The transverse-field Ising model on a 13-site fragment of the square lattice, at Γ = 3

With Pauli matrices on 13 sites, H = C − Γ Σ Xᵢ and C = Σ J ZᵢZⱼ over 16 bonds:
J = 1 on 1–2, 1–4, 2–3, 2–5, 3–6, 4–5, 5–6, 5–7, 7–9, 8–9, 8–11, 9–10, 9–12, 10–13, 11–12, 12–13
Bound the lowest energy E₀.

Bounds are rounded outwards (lower ones down, upper ones up), and the values g(b) are rounded down before they are summed. Errors come from the printed bounds.

C is least, −16, in 2 configurations, such as {2,4,6,7,8,10,12} down. So −16 − 13×3 = −55 ≤ E₀ ≤ −39, the energy with every X = 1. Give each site half of its bonds' energy, of size at most ½Σ|J|. Xᵢ anticommutes with that, so E₀ ≥ −9×√(3² + 1²) − 2×√(3² + 1.5²) − 2×√(3² + 2²) ≥ −42.380.

No off-diagonal element is positive, so E₀ ≥ min Hψ/ψ over configurations, for any ψ > 0 (Barta). Take ψ = r^(C/2) with r = 0.8513. If flipping site i raises C by 2bᵢ, then Hψ/ψ = Σ g(bᵢ) with g(b) = −b/2 − 3×0.8513ᵇ, which is at least −3.576 at b = 4, −3.351 at 3, −3.175 at 2, −3.054 at 1, −3 at 0, −3.025 at −1, −3.14 at −2, −3.363 at −3, −3.713 at −4. The worst configuration at each value of C:
C | configurations | down spins of the worst | Hψ/ψ
−16 | 2 | {2,4,6,7,8,10,12} | 2g(4) + 2g(3) + 9g(2) ≥ −42.429
−14 | 4 | {1,3,5,8,10,12} | g(4) + 2g(3) + 9g(2) + g(0) ≥ −41.853
−12 | 26 | {1,3,5,9,11} | 2g(4) + g(3) + 7g(2) + g(1) + g(0) + g(−2) ≥ −41.922
−10 | 84 | {2,4,6,7,8,10} | g(4) + g(3) + 8g(2) + 2g(0) + g(−3) ≥ −41.69
−8 | 204 | {2,4…8,10,12} | g(4) + g(3) + 6g(2) + g(1) + 3g(0) + g(−4) ≥ −41.744
−6 | 492 | {2,4,6,7,8} | g(4) + g(3) + 6g(2) + 2g(0) + 2g(−2) + g(−3) ≥ −41.62
−4 | 966 | {1,3,5,11} | g(4) + g(3) + 5g(2) + 2g(0) + g(−1) + 2g(−2) + g(−4) ≥ −41.82
−2 | 1468 | {2,4,6,7} | g(4) + g(3) + 5g(2) + 5g(−2) + g(−3) ≥ −41.865
0 | 1700 | {1,3,5} | g(4) + g(3) + 4g(2) + g(0) + 4g(−2) + g(−3) + g(−4) ≥ −42.263
2 | 1468 | {2,4,6} | g(3) + 5g(2) + 5g(−2) + g(−3) + g(−4) ≥ −42.002
4 | 966 | {1,5} | g(4) + 2g(2) + g(1) + 2g(0) + 5g(−2) + g(−3) + g(−4) ≥ −41.756
6 | 492 | {2,4} | g(3) + 2g(2) + 2g(0) + 6g(−2) + g(−3) + g(−4) ≥ −41.617
8 | 204 | {1,3} | 2g(2) + g(1) + 2g(0) + 5g(−2) + g(−3) + 2g(−4) ≥ −41.893
10 | 84 | {2} | g(3) + 2g(0) + 8g(−2) + g(−3) + g(−4) ≥ −41.547
12 | 26 | {1} | g(2) + g(0) + g(−1) + 7g(−2) + g(−3) + 2g(−4) ≥ −41.969
14 | 4 | {1…6} | g(0) + 9g(−2) + 2g(−3) + g(−4) ≥ −41.699
16 | 2 | {} | 9g(−2) + 2g(−3) + 2g(−4) ≥ −42.412
So Barta's bound is E₀ ≥ −42.429.

The eigenvector certifies −40.40664 ≤ E₀ ≤ −40.40663. It has mean X ≈ 0.96, and weight ≈ 0.0043 on the 2 minima of C. Optimized Barta and Rayleigh bounds, with sizes counted after symmetry, and errors from that upper end relative to the 1.40663 that it gains below −39:
  log ψ ∝ C (1 parameter): −42.416 (143%) and −40.378 (2.0%)
  a weight per bond (5 parameters): −42.288 (134%) and −40.379 (2.0%)
  + ZᵢZⱼ at distance 2 (12 parameters, 0.1 s): −40.733 (23%) and −40.4054 (0.087%)
  + all ZᵢZⱼ (23 parameters, 0.1 s): −40.517 (7.8%) and −40.40646 (0.012%)
  + any function of each bᵢ (26 parameters, 0.2 s): −40.453 (3.3%) and −40.40659 (<0.01%)
Minimizing ⟨H⟩ subject only to ⟨O†O⟩ ≥ 0 needs no enumeration. It gives −40.450 (3.1%; 74 moments) with O spanned by 1 and single Paulis, −40.450 (3.1%; 136 moments) with bond ZZ too and −40.40730 (0.048%; 724 moments, 0.5 s) with all bond strings.

The two simple lower bounds at other fields, each retuned:
Γ | anticommutation ≥ | r | Barta ≥ | E₀ ≤
0.25 | −16.35 | 0.44 | −16.50 | −16.17
1 | −20.81 | 0.668 | −21.02 | −18.89
10 | −131.07 | 0.9514 | −131.08 | −130.40